A moment hierarchy for spins 1/2 on a polyhedron of 6 triangles, 3 quadrilaterals, 6 pentagons and 3 hexagons

All 23 sites have spin s = 1/2. H = Σ J Sᵢ·Sⱼ over 39 bonds:
J = 1 on the path 1–2–…–23, 1–20, 1–21, 2–10, 3–7, 4–20, 5–20, 6–17, 7–14, 8–13, 9–13, 10–22, 11–13, 12–16, 13–15, 16–23, 18–20, 19–23
It has 8,388,608 states and 6 site symmetries. Enclose its ground-state energy E₀.

Bounds are rounded outwards (lower ones down, upper ones up). Gaps and percentages come from the printed bounds.

Luttinger–Tisza. As a matrix, J + diag(μ) ⪰ 0 for μ = 1.66 on {1,4,5,18,19,21}, 2.52 on {2,3,6,17,22,23}, 3.56 on {7,10,16}, 1.92 on {8,9,11,12,14,15}, 2.91 on {13} and 2.82 on {20}. Then H + ½Σ μSᵢ² is a sum of squares, and E₀ ≥ −½Σ μ s(s+1) = −½(6×1.66×0.75 + 6×2.52×0.75 + 3×3.56×0.75 + 6×1.92×0.75 + 2.91×0.75 + 2.82×0.75) ≥ −19.879. With s² instead, unentangled states have ⟨H⟩ ≥ −6.627.

Or split H into solvable pieces and their symmetry images, and add up the minima. S(A) sums the spins on the sites A:
  0.5 S₂·S(1,3,10) ≥ −0.5×(1/2)×(3/2 + 1) = −0.625 [6 images]
  0.5 S₇·S(3,8,14) ≥ −0.5×(1/2)×(3/2 + 1) = −0.625 [6 images]
  0.5 S(1,20,21)² ≥ 0.5×(1/2)×(3/2) = 0.375; likewise S(4,5,20)² and S(18,19,20)²
  0.5 S(8,9,13)² ≥ 0.5×(1/2)×(3/2) = 0.375; likewise S(11,12,13)² and S(13,14,15)²
  0.5 S₁·S₂ ≥ −0.5×(1/2)×(1/2 + 1) = −0.375; likewise S₃·S₄, S₅·S₆, S₁₇·S₁₈, S₁₉·S₂₃ and S₂₁·S₂₂
Pairs in several pieces get their full J: 2×0.5 = 1 on 1–2, 2–3, 2–10, 7–8 (and pairs equivalent by symmetry). Subtract the squares' s(s+1) terms, 9×0.75 = 6.75. So E₀ ≥ −6×0.625 − 6×0.625 + 3×0.375 + 3×0.375 − 6×0.375 − 6.75 = −14.25. Luttinger–Tisza's optimum would make 0.5 S₇·S(3,8,14) ≈ −1.02, below its minimum.

Singlets on 1–21, 2–3, 4–5, 6–17, 7–14, 8–9, 10–22, 11–12, 13–15, 16–23, 18–19 give E₀ ≤ −11×0.75 = −8.25.

Matrix-product states of spin 1/2 keeping 10, 30, 100 and 300 multiplets (7 s) certify E₀ ≤ −10.855, −11.011, −11.040 and −11.041. From below, minimize ⟨H⟩ over moments that obey ⟨O†O⟩ ≥ 0 for O in a growing span of operators, and two commutator conditions that any ground state meets. Quadratics are Sᵢ·Sⱼ, Sᵢ×Sⱼ and the symmetric traceless tensors SᵢᵃSⱼᵇ. Gaps are relative to the best trial energy, −11.041:
  the identity and the 23 spins, which is Luttinger–Tisza with the best μ (49 moments, <0.1 s): E₀ ≥ −19.864, gap 80%
  + quadratics on the 39 bonds (387 moments, 0.2 s): E₀ ≥ −12.487, gap 13%
  + ⟨[H, Sᵢ·Sⱼ×Sₖ]⟩ = 0 on connected sites, where it needs no new moments (387 moments, 0.2 s): E₀ ≥ −12.378, gap 12%
  + ⟨[O†, [H, O]]⟩ ≥ 0 on bonds (404 moments, 0.3 s): E₀ ≥ −12.183, gap 10%
So −0.5297 ≤ E₀/23 ≤ −0.4800. Entanglement gains at least −6.627 + 11.041 = 4.414, and the enclosure's width, 1.142, is 26% of that.

The quadratics gain 7.377 in reaching −12.487. That bound barely changes without Sᵢ·Sⱼ, falls to −13.603 (15% of the gain lost) without Sᵢ×Sⱼ and barely changes without the tensors.

Uncertified mean ⟨Sᵢ·Sⱼ⟩ in the last relaxation (trial state in brackets), for 51 of the 253 pairs:
  distance 1: −0.473 (−0.390) on 6 pairs like 1–2, −0.200 (−0.174) on 6 pairs like 1–20, −0.280 (−0.282) on 3 pairs like 1–21, −0.365 (−0.415) on 3 pairs like 2–3, −0.245 (−0.207) on 6 pairs like 2–10, −0.432 (−0.407) on 6 pairs like 7–8, −0.317 (−0.290) on 3 pairs like 8–9
  distance 2: 0.150 (0.153) on 6 pairs like 1–3
  distance 3: 0.018 (−0.007) on 6 pairs like 1–6
  distance 4: 0.064 (0.051) on 6 pairs like 1–8
The pieces' gap of 29% arises as the trial state's unrounded correlations give 0.5 S₂·S(1,3,10) ≈ −0.51 against −0.625, 0.5 S₇·S(3,8,14) ≈ −0.51 against −0.625, 0.5 S(1,20,21)² ≈ 0.50 against 0.375, 0.5 S(8,9,13)² ≈ 0.50 against 0.375 and 0.5 S₁·S₂ ≈ −0.19 against −0.375.

With ⟨H⟩ at most the trial energy, quadratics and commutators certify that in any ground state ⟨Sᵢ·Sⱼ⟩, averaged over the 6 pairs like 1–20, is in [−0.337, 0.001], which leaves its sign open. Likewise S(S+1) ≤ 25.9, so the total spin is at most 9/2.